Laser alignment of ethyl formate at 50 GW/cm²

Treat ethyl formate (SMILES CCOC=O), with the dihedrals O–C–O–C near 0° and C–C–O–C near 180°, as a rigid rotor with polarizabilities 8.48, 6.8 and 5.5 Å³ along its principal axes of inertia a, b and c (B3LYP/def2-SVPD), in a linearly polarized, nonresonant laser. With no angular momentum about the polarization, a state is a function of the polarization's direction n = (x, y, z) in that frame. In GHz, with L = −i n×∇ on the unit sphere, rounded rotational constants, a coupling of 0.3163 per Å³·GW/cm² and an isotropic shift dropped,

H = 18.1 L_x² + 2.87 L_y² + 2.55 L_z² − 47.1x² − 20.6y².

Ignoring nuclear spin, bound the ground level E, the distance δ to the lowest level that is odd under n → −n, and the alignment ⟨x²⟩. All claims are about this model, not about experiment.

Bounds, including derived ones, are rounded outwards (lower ones down, upper ones up). Percentages come from the printed numbers.

Write X = x², Y = y² and Z = z², so that X + Y + Z = 1. Since ‖(iL_x − w·yz)ψ‖² ≥ 0, L_x² ≥ w(Z − Y) − w²YZ for any real w, and cyclically for the other axes. The choices w = (−0.34, 3.22, −2.87) give

18.1 L_x² ≥ −6.154(Z − Y) − 2.09236YZ,
2.87 L_y² ≥ 9.2414(X − Z) − 29.757308ZX,
2.55 L_z² ≥ −7.3185(Y − X) − 21.004095XY,

so H ≥ U ≈ −30.54X − 21.765Y − 15.395Z − 2.092YZ − 29.757ZX − 21.004XY. A quadratic on a triangle is lowest at a corner, or at a stationary point of an edge or of the inside. The corners give −30.540, −21.765 and −15.395, and the stationary points −32.334 at (0.754, 0, 0.246), −32.320 at (0.709, 0.291, 0) and −32.352 at (0.731, 0.126, 0.142). Hence E ≥ −32.36, where the potential alone gives −47.1.

The table shows what each square is worth, with the other w's optimized again. If the w's add to zero, U is the local energy of the exponential of a quadratic form, as in Barta's method. Slack is the distance to the best upper bound below, −30.427451542, relative to the zero-point energy 16.7.

choice | bound | slack
all three free | −32.36 | 12%
sum zero: (−0.34, 3.2, −2.86) | −32.36 | 12%
without 18.1 L_x² | −32.60 | 13%
without 2.87 L_y² | −36.56 | 37%
without 2.55 L_z² | −35.81 | 32%

Here the third free parameter gains almost nothing over Barta's form.

From above, |x|² has ⟨x²⟩ = 5/7 and energy 5.42·4/3 − 47.1·5/7 − 20.6/7, so E ≤ −29.35, too high by 6.5% of the zero-point energy. To converge, keep the spherical harmonics of one parity up to degree J (Ritz's upper bound), and among the rest replace the potential by −47.1. That lowers H and leaves only degree J + 2 coupled, while higher degrees lie above 2.55(J + 4)(J + 5) − 47.1.

J (even, odd) | E | odd level | δ | time
0, 1 | [−39, −22] | [−32.4, −26.9] | [−11, 13] | 10 ms
2, 3 | [−30.69, −29.90] | [−29.92, −29.79] | [−0.02, 0.90] | 10 ms
4, 5 | [−30.4290, −30.4199] | [−29.88752, −29.88678] | [0.5323, 0.5423] | 10 ms
6, 7 | [−30.427455, −30.427420] | [−29.8874269, −29.8874251] | [0.539993, 0.540030] | 20 ms
8, 9 | [−30.427451597, −30.427451542] | [−29.887426731, −29.887426726] | [0.540024, 0.540025] | 30 ms

This passes the three squares at J = 2. Without the laser δ would be 5.42, so it is now 0.10 of that. E is concave in the coefficient 47.1 of −x², with slope −⟨x²⟩. It is at least −30.0764 at 46.6 and −30.78 at 47.6, and at most −30.4274 midway. So (−30.0764 + 30.4274)/0.5 ≤ ⟨x²⟩ ≤ (−30.4274 + 30.78)/0.5, and the a axis of ethyl formate has 0.7020 ≤ ⟨x²⟩ ≤ 0.7052. The last Ritz state has means (0.704, 0.155, 0.141) for (X, Y, Z), uncertified.

Gaps and ratios use the printed bounds unless stated. Intermediate decimals and uncertified values are each rounded from full precision.